Relaxation rate of a birth–death process with stimulated and spontaneous emission

A count n = 0, 1, 2, … rises by one at rate b(n) = 3n/(n + 5) + (n + 1) (saturating self-activation + stimulated and spontaneous emission) and falls by one at rate d(n) = 0.25n(n + 5) + 3n²/(n² + 25) (recombination with an excess partner + sigmoidal predation). Bound the generator's gap Δ, with no cut-off on n.

Bounds are rounded outwards (lower ones down, upper ones up). Percentages come from the printed bounds.

For any observable f, the differences f(n+1) − f(n) decay under a tridiagonal matrix whose row n is −d(n), a(n) = b(n) + d(n+1), −b(n+1). Constants drop out, so its lowest level is Δ. A positive trial vector with successive ratios v(n) gives Chen's Barta-type bound Δ ≥ inf κ(n), κ = a(n) − d(n)/v(n−1) − b(n+1)v(n).
With v = 1, κ = (n⁷ + 14n⁶ + 116n⁵ + 744n⁴ + 3641n³ + 13300n² + 37300n + 4500)/[2(n + 6)(n + 5)(n² + 25)(n² + 2n + 26)], and runs 3/26, 0.941, 1.61, 2.17, 2.66, 3.13, …. Its least value is at n = 0, so Δ ≥ 3/26.

From π(n+1)/π(n) = b(n)/d(n+1), the equilibrium π runs 0.4105, 0.2541, 0.1623, 0.0922, 0.0464, 0.0210, 0.0086, 0.0032, …, with median 1. Hardy's inequality gives Δ ≥ 1/(4B), where B is the largest product of a tail's probability and the resistance Σ1/(πb) between it and the median. From the unrounded π, the largest on each side are 1/b(0) = 1 for n = 0 and 0.173 × 3.17 for n ≥ 3. So Δ ≥ 1/(4 × 1) ≥ 0.250.

To force κ ≥ x, take p(n) = b(n+1)v(n) from the pivots p(n) = a(n) − x − b(n)d(n)/p(n−1). Long values of b, d and a are shown to five digits, but used unrounded:
n | b | d | a | p at x = 1.11, rounded down | at 1.12, up
0 | 1 | 0 | 34/13 | 1.505 | 1.496
1 | 2.5 | 21/13 | 186/29 | 2.62 | 2.595
2 | 27/7 | 227/58 | 2535/238 | 3.779 | 3.714
3 | 5.125 | 231/34 | 5017/328 | 4.971 | 4.801
4 | 19/3 | 417/41 | 61/3 | 6.265 | 5.797
5 | 7.5 | 14 | 1572/61 | 7.9 | 6.538
6 | 95/11 | 2229/122 | 31.623 | 10.53 | 6.369
7 | 9.75 | 1701/74 | 37.907 | – | 1.599
8 | 141/13 | 2506/89 | 44.639 | – | −147.4
As p(6) ≥ b(7), continue with v = 1. Then κ(7 + j) − 1.11 ≥ (50j⁷ + 3039j⁶ + 80545j⁵ + 1211427j⁴ + 11206265j³ + 64001112j² + 210016270j + 304594224)/[100(j + 13)(j + 12)(j² + 16j + 89)(j² + 14j + 74)] ≥ 0, so Δ ≥ 1.11. The pivot −147.4 shows that a finite block has a level at or below 1.12, so Δ ≤ 1.12.

The same two tests, with x optimized:
pivots kept | tail v | Δ ≥ | Δ ≤ | width over the best upper bound | seconds
2 | 1 | 0.576 | 1.75 | 105% | 0.4
4 | 1 | 1.01 | 1.26 | 22% | 0.4
6 | 1 | 1.104 | 1.143 | 3.5% | 0.4
7 | 1 | 1.1126 | 1.127 | 1.3% | 0.4
9 | 1 | 1.11604 | 1.1175 | 0.13% | 0.3
11 | 1 | 1.11632 | 1.11644 | 0.011% | 0.3
13 | 1 | 1.11634 | 1.11636 | 0.0018% | 0.4

So 1.11634 ≤ Δ ≤ 1.11636, a width of 0.0018% of the upper bound. Hardy reaches 22% of that bound, and v = 1 reaches 10%. The test function n has ⟨b⟩/Var n ≈ 2.72/2.06, about 1.18 times that bound (uncertified).